An acceptor in a cubic valence band under uniaxial strain

The Luttinger parameters are γ₁ = 1, γ₂ = 0.3 and γ₃ = 0.2. With spin-3/2 matrices J, in effective atomic units, H = 0.875p² − 0.3Σ_a p_a²J_a² − 0.2Σ_(a<b) p_ap_b(J_aJ_b + J_bJ_a) − 0.25J_z² − 1/r. Enclose E, the lowest level with F_z = L_z + J_z ≡ 1/2 mod 4 and odd parity, in the 3D continuum.

Bounds, including intermediate ones, are rounded outwards (lower ones down, upper ones up); even an exact value may get a small safety margin. Gaps and percentages come from the printed numbers.

The bands' inverse masses are 0.4 and 1.6 along [001], and 0.6 and 1.4 along [111]. At p = 0 the states J_z = 3/2, 1/2, −1/2, −3/2 have energies −0.5625, −0.0625, −0.0625 and −0.5625, so the lowest edge is E₀ = −0.5625. The kinetic energy is ½p·Gp for a 12×12 matrix G, whose symmetric choice has eigenvalues 0.02918 (×4), 1 (×2), 1.371 (×4) and 2.2 (×2). The momenta commute, so 0.4iε_abc J_c can be added to G_ab for free, which makes them 0.4 (×6), 0.8 (×4) and 3.2 (×2).

The kinetic energy is at least 0.1995p², and the sector's lowest Coulomb level has n = 2, so E ≥ −1/(2·0.399·2²) − 0.5625 ≥ −0.8758. From above, the trial function r e^(−λr) with nℓ, m, spin = 2p, −1, 3/2 has ⟨H⟩ = 0.56λ² − 0.5λ − 0.5625, and λ = 0.45 gives E ≤ −0.6741.

To prove E ≥ ε, show that H − ε has no negative eigenvalue. For a share t of the kinetic energy, write H − ε = [t(p² + λ²)/2 − 1/r] + W. The bracket is diagonal in the Sturmians, which are Coulomb functions with the common exponent λ and ⟨1/r⟩ = 1. Its entries are tλn − 1, with n = radial nodes + ℓ + 1, so only the first few are negative. W is a sum of squares ‖Xψ‖². Projecting each Xψ on a few Sturmians can only lower it, and leaves a finite matrix (Bazley–Fox).

Now every square is projected on n ≤ N + 1 and ℓ ≤ max ℓ + 1. The upper bound is Rayleigh–Ritz's on n ≤ N, with its own λ, and both are checked in interval arithmetic.
N | max ℓ | functions | λ | t | lower | upper | gap/binding | seconds, given λ
2 | 1 | 3 | 0.85 | 0.39 | −0.705 | −0.677 | 0.22 | 0.1
3 | 2 | 6 | 0.8 | 0.39 | −0.6983 | −0.681 | 0.13 | 0.08
4 | 3 | 16 | 0.8 | 0.39 | −0.6934 | −0.6899 | 0.027 | 0.1
6 | 5 | 47 | 1 | 0.25 | −0.69230 | −0.69184 | 0.0036 | 0.1
8 | 6 | 89 | 1 | 0.25 | −0.692117 | −0.691978 | 0.0011 | 0.2
11 | 7 | 212 | 1.2 | 0.17 | −0.692059 | −0.6920419 | 1.3e-4 | 0.3
15 | 8 | 356 | 1.5 | 0.11 | −0.6920501 | −0.6920454 | 3.6e-5 | 0.6
19 | 9 | 690 | 1.5 | 0.11 | −0.69204788 | −0.69204737 | 3.9e-6 | 2
The binding energy obeys 0.12954737 ≤ E₀ − E ≤ 0.12954788, and relative gaps use its lower end. The earlier lower bound falls short of the best upper one by 142% (G's least eigenvalue).

At N = 11 and ε = −0.692059, W = ½p·(G − 0.17)p + diag(0.007159, 0.507159, 0.507159, 0.007159).

Keeping only the lowest angular momenta, at N = 11 and the same λ, with t searched afresh:
max ℓ | its weight in ψ at N = 19 (uncertified) | lower | upper
1 | 0.9467 | −0.707 | −0.6823
3 | 0.0509 | −0.69250 | −0.69144
5 | 0.0023 | −0.692082 | −0.692008

The best Ritz function's moments (uncertified), with the first trial's in brackets, are ⟨1/r⟩ ≈ 0.287 (0.225), ⟨r⟩ ≈ 4.56 (5.56), ⟨p²⟩ ≈ 0.362 (0.203), ⟨J_z⟩ ≈ 1.45 (1.50) and ⟨J_z²⟩ ≈ 2.19 (2.25).

Other levels, bounded the same way:
sector | level | lower | upper | level − E ≥ | ≤
F_z ≡ 3/2 mod 4, even | 1 | −1.18100 | −1.18066 | −0.48896 | −0.48861
F_z ≡ 1/2 mod 4, even | 1 | −0.7712 | −0.7689 | −0.0792 | −0.0768
F_z ≡ 3/2 mod 4, odd | 1 | −0.76049 | −0.76047 | −0.06845 | −0.06842

Varying the coefficient of J_z²:
coefficient of J_z² | E₀ | binding at least | at most
0 | 0 | 0.23118 | 0.23121
−0.125 | −9/32 | 0.14433 | 0.14434
−0.25 | −0.5625 | 0.12954 | 0.12955
−0.5 | −1.125 | 0.12298 | 0.12300
−1 | −2.25 | 0.12003 | 0.12005